Mean-field theory and entanglement in the XY model in a field on an open chain of three sites

Each site has a spin ½ with Pauli matrices X, Y, Z, and a string is a product of these. Is the lowest energy of a product of single-site states also a lower bound on the lowest eigenvalue E₀?
  (a) H = −X₁X₂ − X₂X₃ + 3Y₁Y₂ + 3Y₂Y₃ − Z₁ − Z₂ − Z₃
  (b) H = −X₁X₂ − X₂X₃ + 2Y₁Y₂ + 2Y₂Y₃ − X₁ − 5X₂ − X₃
  (c) H = X₁X₂ + X₂X₃ + 3Y₁Y₂ + 3Y₂Y₃ − 2Z₁ − 2Z₂ − 2Z₃

Bounds are rounded outwards (lower ones down, upper ones up). Percentages come from the rounded numbers as printed.

(a) Such a product, with Bloch vectors (xᵢ, yᵢ, zᵢ), has the energy E = −x₁x₂ − x₂x₃ + 3y₁y₂ + 3y₂y₃ − z₁ − z₂ − z₃. Each vector has length at most 1, so with one Lagrange multiplier for each site,
  L = (7/2)(x₁² + y₁² + z₁²) + 6(x₂² + y₂² + z₂²) + (7/2)(x₃² + y₃² + z₃²) ≤ 13,
and completing the squares gives
  2E + L + 31/42 = (1/6)(6z₂ − 1)² + (1/14)(7x₁ − 2x₂)² + (1/14)(−2x₂ + 7x₃)² + (38/7)x₂² + (1/14)(7y₁ + 6y₂)² + (1/14)(6y₂ + 7y₃)² + (6/7)y₂² + (1/14)(7z₁ − 2)² + (1/14)(7z₃ − 2)².
So every product of single-site states, and every mixture of them, has E ≥ −(13 + 31/42)/2 = −577/84 ≥ −6.8691.

Now allow entanglement, and take the state (unnormalized, with Z = 1 on ↑):
  4|↑↑↑⟩ + 2|↑↓↓⟩ − |↓↑↓⟩ + 2|↓↓↑⟩ on sites 1, 2 and 3, with ⟨Z₁⟩ = ⟨Z₃⟩ = 3/5, ⟨Z₂⟩ = 9/25, ⟨X₁X₂⟩ = ⟨X₂X₃⟩ = 12/25, ⟨Y₁Y₂⟩ = ⟨Y₂Y₃⟩ = −4/5
This gives ⟨H⟩ = −12/25 − 12/25 + 3·(−4/5) + 3·(−4/5) − 3/5 − 9/25 − 3/5 = −7.32. That is 6.6% deeper than the bound on products. So mean-field theory gives no lower bound, and every ground state is entangled.

On any set of mutually anticommuting strings P, Σ⟨P⟩² ≤ 1, because the operator Σ⟨P⟩P has the mean Σ⟨P⟩² and squares to that same number. These inequalities can be added with weights. The weighted sets
  1 × {Y₁Y₂, Z₁}
  1 × {X₂X₃, Y₁Y₂, Z₂}
  1 × {X₁X₂, Y₂Y₃, Z₂}
  1 × {Y₂Y₃, Z₃}
add up to ⟨X₁X₂⟩² + ⟨X₂X₃⟩² + 2⟨Y₁Y₂⟩² + 2⟨Y₂Y₃⟩² + ⟨Z₁⟩² + 2⟨Z₂⟩² + ⟨Z₃⟩² ≤ 4. By Cauchy–Schwarz, with each squared coupling divided by its coefficient in that sum,
  ⟨H⟩² ≤ 4·(1 + 1 + 9/2 + 9/2 + 1 + 1/2 + 1) = 54,
so all states have ⟨H⟩ ≥ −3√6 ≥ −7.3485.

Hence −7.3485 ≤ E₀ ≤ −7.32, a gap of 0.39% of the trial energy's depth below the spectrum's mean (at 0). Numerically (uncertified) E₀ ≈ −7.3373, so the upper bound has 61% of the slack.

(b) Here E = −x₁x₂ − x₂x₃ + 2y₁y₂ + 2y₂y₃ − x₁ − 5x₂ − x₃. With
  L = 2(x₁² + y₁²) + 7(x₂² + y₂²) + 2(x₃² + y₃²) ≤ 11,
we have
  2E + L + 7 = 2(y₁ + y₂)² + 2(y₂ + y₃)² + 3y₂² + (1/2)(2x₁ − x₂ − 1)² + (1/2)(−x₂ + 2x₃ − 1)² + 6(x₂ − 1)².
So every product of single-site states has E ≥ −(11 + 7)/2 = −9.

Now allow entanglement, and take the state:
  6|↑↑↑⟩ + 5|↑↑↓⟩ + 3|↑↓↑⟩ + 5|↑↓↓⟩ + 5|↓↑↑⟩ + 3|↓↑↓⟩ + 5|↓↓↑⟩ + 6|↓↓↓⟩ on sites 1, 2 and 3, with ⟨X₁⟩ = ⟨X₃⟩ = ⟨X₁X₂⟩ = ⟨X₂X₃⟩ = 18/19, ⟨X₂⟩ = 86/95, ⟨Y₁Y₂⟩ = ⟨Y₂Y₃⟩ = −6/19
This gives ⟨H⟩ = −18/19 − 18/19 + 2·(−6/19) + 2·(−6/19) − 18/19 − 5·(86/95) − 18/19 = −182/19 ≤ −9.5789. That is 6.4% deeper than the bound on products, so the ground state is entangled.

The weighted sets
  2 × {Y₁Y₂, X₁}
  5 × {Y₁Y₂, X₂}
  2 × {X₂X₃, Y₁Y₂}
  2 × {X₁X₂, Y₂Y₃}
  5 × {Y₂Y₃, X₂}
  2 × {Y₂Y₃, X₃}
add up to 2⟨X₁X₂⟩² + 2⟨X₂X₃⟩² + 9⟨Y₁Y₂⟩² + 9⟨Y₂Y₃⟩² + 2⟨X₁⟩² + 10⟨X₂⟩² + 2⟨X₃⟩² ≤ 18. By Cauchy–Schwarz,
  ⟨H⟩² ≤ 18·(1/2 + 1/2 + 4/9 + 4/9 + 1/2 + 25/10 + 1/2) = 97,
so all states have ⟨H⟩ ≥ −√97 ≥ −9.8489.

Hence −9.8489 ≤ E₀ ≤ −9.5789, a gap of 2.8% of the trial energy's depth below the spectrum's mean (at 0). Numerically E₀ ≈ −9.5859, so the lower bound has 97% of the slack.

(c) Here E = x₁x₂ + x₂x₃ + 3y₁y₂ + 3y₂y₃ − 2z₁ − 2z₂ − 2z₃. With
  L = (7/2)(x₁² + y₁² + z₁²) + (11/2)(x₂² + y₂² + z₂²) + (7/2)(x₃² + y₃² + z₃²) ≤ 25/2,
we have
  2E + L + 232/77 = (1/14)(7x₁ + 2x₂)² + (1/14)(2x₂ + 7x₃)² + (69/14)x₂² + (1/14)(7y₁ + 6y₂)² + (1/14)(6y₂ + 7y₃)² + (5/14)y₂² + (1/14)(7z₁ − 4)² + (1/14)(7z₃ − 4)² + (1/22)(11z₂ − 4)².
So every product of single-site states has E ≥ −(25/2 + 232/77)/2 = −2389/308 ≥ −7.7565.

Now allow entanglement, and take the state:
  3|↑↑↓⟩ − 4|↑↓↑⟩ + 3|↓↑↑⟩ + |↓↓↓⟩ on sites 1, 2 and 3, with ⟨Z₁⟩ = ⟨Z₃⟩ = 3/7, ⟨Z₂⟩ = 1/35, ⟨X₁X₂⟩ = ⟨X₂X₃⟩ = −18/35, ⟨Y₁Y₂⟩ = ⟨Y₂Y₃⟩ = −6/7
This gives ⟨H⟩ = −18/35 − 18/35 + 3·(−6/7) + 3·(−6/7) − 2·(3/7) − 2·(1/35) − 2·(3/7) = −278/35 ≤ −7.9428. That is 2.4% deeper than the bound on products, so the ground state is entangled.

The weighted sets
  3 × {Y₁Y₂, Z₁}
  2 × {X₂X₃, Y₁Y₂, Z₂}
  2 × {X₁X₂, Y₂Y₃, Z₂}
  3 × {Y₂Y₃, Z₃}
add up to 2⟨X₁X₂⟩² + 2⟨X₂X₃⟩² + 5⟨Y₁Y₂⟩² + 5⟨Y₂Y₃⟩² + 3⟨Z₁⟩² + 4⟨Z₂⟩² + 3⟨Z₃⟩² ≤ 10. By Cauchy–Schwarz,
  ⟨H⟩² ≤ 10·(1/2 + 1/2 + 9/5 + 9/5 + 4/3 + 4/4 + 4/3) = 248/3,
so all states have ⟨H⟩ ≥ −9.0922.

Hence −9.0922 ≤ E₀ ≤ −7.9428, a gap of 14% of the trial energy's depth below the spectrum's mean (at 0). Numerically E₀ ≈ −7.9508, so the lower bound has over 99% of the slack.